How much charge puts FH⁹⁺'s 2pπ level at −12.5?

An electron in ℝ³ has H = −½Δ − λ(9/r_A + 1/r_B) in atomic units, with A and B fixed 0.3 apart. 2pπ is the lowest level with axial angular momentum 1. We enclose the coupling λ at which its energy is −12.5.

Bounds are rounded outwards (lower ones down, upper ones up), and the denominator ⟨P·WP⟩ is rounded down. Gaps come from the printed bounds.

Put ξ = (r_A+r_B)/0.3, η = (r_B−r_A)/0.3 and ψ = (x+iy)e^(−0.75ξ)P(ξ,η), with AB along z. Times 2r_Ar_B, the equation becomes LP = λWP, with W = 3ξ + 2.4η ≥ 0.6 and
LP = −(ξ²−1)(P_ξξ − 1.5P_ξ) − 4ξ(P_ξ − 0.75P) − (1−η²)(P_ηη − 0.5625P) + 4ηP_η.
L is symmetric for the weight [(ξ²−1)(1−η²)]e^(−1.5ξ), under which ξ and η are independent, with ⟨ξ⟩ = 13/5, ⟨ξ²⟩ = 119/15, ⟨η²⟩ = 1/5, ⟨η⁴⟩ = 3/35, ⟨η⁶⟩ = 1/21, ⟨η⁸⟩ = 1/33 and ⟨η¹⁰⟩ = 3/143.

λ is the lowest eigenvalue of this problem, and Temple's bound needs a floor ρ under the second. The values of 1/λ are the eigenvalues of the attraction relative to −½Δ + 12.5. For one charge Z they are (1/5)Z times 1/2 (once), 1/3, 1/4, …, from hydrogen's levels at m = 1. By Weyl's inequality, the sum's second is at most A's second plus B's first. So 1/λ₂ ≤ (9/5)(1/3) + (1/5)(1/2), and ρ = 10/7 will do. Adding the two top ones already gives λ ≥ 1.

L acts as
L(1) = 0.5625 + 3ξ − 0.5625η²,
L(η) = 4.5625η + 3ξη − 0.5625η³,
L(η²) = −2 + 10.5625η² + 3ξη² − 0.5625η⁴,
L(η³) = −6η + 18.5625η³ + 3ξη³ − 0.5625η⁵,
so P = 18 + 11η + 4η² + η³ has LP = 2.125 + 54ξ + 44.1875η + 33ξη + 32.125η² + 12ξη² + 12.375η³ + 3ξη³ − 2.25η⁴ − 0.5625η⁵ and WP = 54ξ + 43.2η + 33ξη + 26.4η² + 12ξη² + 9.6η³ + 3ξη³ + 2.4η⁴.
Then ⟨P·LP⟩/⟨P·WP⟩ ≈ 3242.037/3182.880, the mean, is between 1.01858 and 1.01859, so λ ≤ 1.01859. The residual f = LP − 1.02WP is
2.125 − 1.08ξ + 0.1235η − 0.66ξη + 5.197η² − 0.24ξη² + 2.583η³ − 0.06ξη³ − 4.698η⁴ − 0.5625η⁵.
Averaged over η, f² is about 8.168 − 6.579ξ + 1.369ξ², and its exact coefficients give ⟨f²⟩ ≤ 1.93. The variance is at most ⟨f²/W⟩/⟨P·WP⟩, and W ≥ 0.6 puts that under 1.93/(0.6×3182.880) ≤ 0.00102. Temple's bound, mean − variance/(ρ − mean), is λ ≥ 1.01858 − 0.00102/(10/7 − 1.01859) ≥ 1.0160.

Goerisch's device recovers what W ≥ 0.6 wastes: for any polynomial w, ⟨f²/W⟩ ≤ 2⟨fw⟩ − ⟨Ww²⟩ + ⟨(f−Ww)²⟩/0.6. From 3.22 at w = 0, the best w of degrees (0,1) in ξ and η gives 2.38 (λ ≥ 1.01675), (1,2) gives 0.746 (λ ≥ 1.01800), (1,4) gives 0.635 (λ ≥ 1.01809), (2,6) gives 0.339 (λ ≥ 1.01832) and (4,8) gives 0.235 (λ ≥ 1.01839).

At w = 0, dropping any term but the 18 from 18 + 11η + 4η² + η³ leaves [0.21, 1.06] without 11η, [0.91, 1.03] without 4η² and [1.0109, 1.0188] without η³.

Lehmann's method maximizes Temple's bound over all P of given degrees in ξ and η, still with ρ = 10/7. The small w has the same degrees as P, and the large w, which the gap refers to, one more in ξ and two more in η. Each row raises whichever degree turns out to help more.
degrees | λ ≥ (small w) | λ ≥ (large w) | λ ≤ | gap/λ | time
(0,0) | 0.314 | 0.948 | 1.058 | 11% | 1 ms
(0,1) | 0.9661 | 1.0116 | 1.0208 | 0.90% | 2 ms
(0,2) | 1.01449 | 1.01781 | 1.01863 | 0.081% | 3 ms
(1,2) | 1.01727 | 1.01817 | 1.01856 | 0.038% | 7 ms
(1,3) | 1.018221 | 1.018416 | 1.018506 | 0.0088% | 10 ms
(2,3) | 1.018407 | 1.018472 | 1.018500 | 0.0027% | 20 ms
(3,3) | 1.018450 | 1.018486 | 1.018499 | 0.0013% | 50 ms
(3,4) | 1.0184814 | 1.0184915 | 1.0184980 | 0.00064% | 70 ms
(4,4) | 1.0184925 | 1.0184956 | 1.0184978 | 0.00022% | 0.1 s

By scaling, charges 9 and 1 at the distance 0.3λ have the energy (−12.5)/λ². By the virial theorem, distance times energy falls as they part, so FH⁹⁺ at 0.3 has 2pπ above (−12.5)/1.018495 ≥ −12.28.